Is Seidl's plan optimal for three electrons with a softened Coulomb repulsion?

On a continuous line, the unit cells from x = 0 to 7 have constant densities ρ = A 0.1, B 0.2, C 0.2, D 0.4, E 0.6, F 0.9, G 0.6. Pairs at distance d repel with w = 1/√(d² + 6.25). V is the least mean repulsion of any plan, a joint distribution of the 3 positions with density ρ.

Bounds on V are rounded outwards (lower ones down, upper ones up), and percentages come from the printed numbers. Numbers after “at least” are rounded down, and those after “within” up, as is the constant κ.

With ∫xρ = 13.8 and ∫x²ρ = 71.60, the mean d² of a pair is at most (71.60 − 190.44/3) = 8.12, which would need a fixed centre of mass. As w is falling and convex in d², V ≥ 0.791.

The running totals of ρ are 0.1, 0.3, 0.5, 0.9, 1.5, 2.4, 3. Seidl's plan puts particles where they reach t, t + 1 and t + 2, for t uniform in (0, 1), moving linearly through
t | positions | repulsion, at the unrounded positions
0 | 0, 4.17, 5.56 | 0.720
0.1 | 1, 4.33, 5.67 | 0.782
0.3 | 2, 4.67, 5.89 | 0.849
0.4 | 2.5, 4.83, 6 | 0.887
0.5 | 3, 5, 6.17 | 0.923
0.9 | 4, 5.44, 6.83 | 0.961
1 | 4.17, 5.56, 7 | 0.961
Integrating over t gives V ≤ 0.8878858. The plan would be optimal if w were convex in d, but w is concave below d ≈ 1.77. The tangent at d = 3.19 stays under w down to 0, and using it on that stretch makes w convex and gives V ≥ 0.8623448. The two differ because neighbours come within 1.17.

A plan on cell centres becomes a continuous one, with the same distances, when all particles slide together across their cells. This one gives V ≤ 0.8935:
probability | cells | d | repulsion, rounded
0.1 | AEG | 4, 6, 2 | 0.2120 + 0.1538 + 0.3123 = 0.6781
0.2 | BFF | 4, 4, 0 | 0.2120 + 0.2120 + 0.4000 = 0.8240
0.2 | CFF | 3, 3, 0 | 0.2561 + 0.2561 + 0.4000 = 0.9122
0.3 | DEG | 1, 3, 2 | 0.3714 + 0.2561 + 0.3123 = 0.9398
0.1 | DFG | 2, 3, 1 | 0.3123 + 0.2561 + 0.3714 = 0.9398
0.1 | EEG | 0, 2, 2 | 0.4000 + 0.3123 + 0.3123 = 1.0246

For a lower bound, take any plan and round each coordinate up or down at random, independently and without bias, to a mesh of spacing h. That adds a variance of h²/6 on average, so if w″ ≤ κ the repulsion rises by at most κh²/6 for each pair, or κh²/2 in all. Here w″ peaks at d² = 9.375, and κ = 0.013 suffices. Whatever the plan, each cell's weight goes equally to its ends, giving node occupations m. So for any potential u on the nodes, the rounded plan costs at least the mesh bound, Σmu + min(repulsion − Σu), minimized over all their configurations. For h = 1, with an optimal u rounded:
x = 0, 1, 2, 3, 4, 5, 6, 7: m = 0.05, 0.15, 0.2, 0.3, 0.5, 0.75, 0.75, 0.3; u = 0, 0.0582, 0.1353, 0.2357, 0.3388, 0.3665, 0.3388, 0.2357
Rounded down, Σmu is 0.87558 and the minimum is −0.00123, with particles at 1, 5 and 6.

Finer meshes, with upper bounds from sliding plans across cells of side h (the best of which stands for V in gap/V), give
h | nodes | mesh bound | κh²/2, rounded up | V ≥ | V ≤ | gap/V | time
1 | 8 | 0.8743 | 0.0065 | 0.8678 | 0.8935 | 2.9% | 0.01 s
1/2 | 15 | 0.8806 | 0.0017 | 0.8789 | 0.8856 | 0.76% | 0.01 s
1/4 | 29 | 0.88248 | 0.00041 | 0.88207 | 0.88365 | 0.18% | 0.02 s
1/8 | 57 | 0.88290 | 0.00011 | 0.88279 | 0.88318 | 0.044% | 0.05 s
1/16 | 113 | 0.882999 | 0.000026 | 0.882973 | 0.883071 | 0.011% | 0.3 s
1/32 | 225 | 0.8830252 | 0.0000064 | 0.8830188 | 0.8830429 | 0.0027% | 2 s

In the finest mesh plan, particles can coincide, and the centre of mass has variance 0.24, against 0.43 in Seidl's. A particle's mean distance to its nearest neighbour, by its cell, is (uncertified)
cell | A | B | C | D | E | F | G
Seidl's plan | 3.75 | 3.00 | 2.33 | 1.72 | 1.28 | 1.29 | 1.28
mesh plan | 4.01 | 3.44 | 2.94 | 1.45 | 0.84 | 0.70 | 1.69

The best of these bounds are 0.8830188 ≤ V ≤ 0.8830429, so Seidl's plan is too high by at least 0.54%. Changing the range in w = 1/√(d² + s), and taking the better of the mesh h = 1/16 and the bounds from Seidl's plan:
s | V ≥ | V ≤ | Seidl's plan | which is
1 | 1.32324 | 1.32356 | 1.32356 | within 0.025%, but not proved optimal
2.25 | 1.15352580 | 1.15384190 | 1.15395390 | too high by at least 0.0097%
16 | 0.63654 | 0.63659 | 0.64244 | too high by at least 0.91%
56.25 | 0.37681 | 0.37682 | 0.37895 | too high by at least 0.56%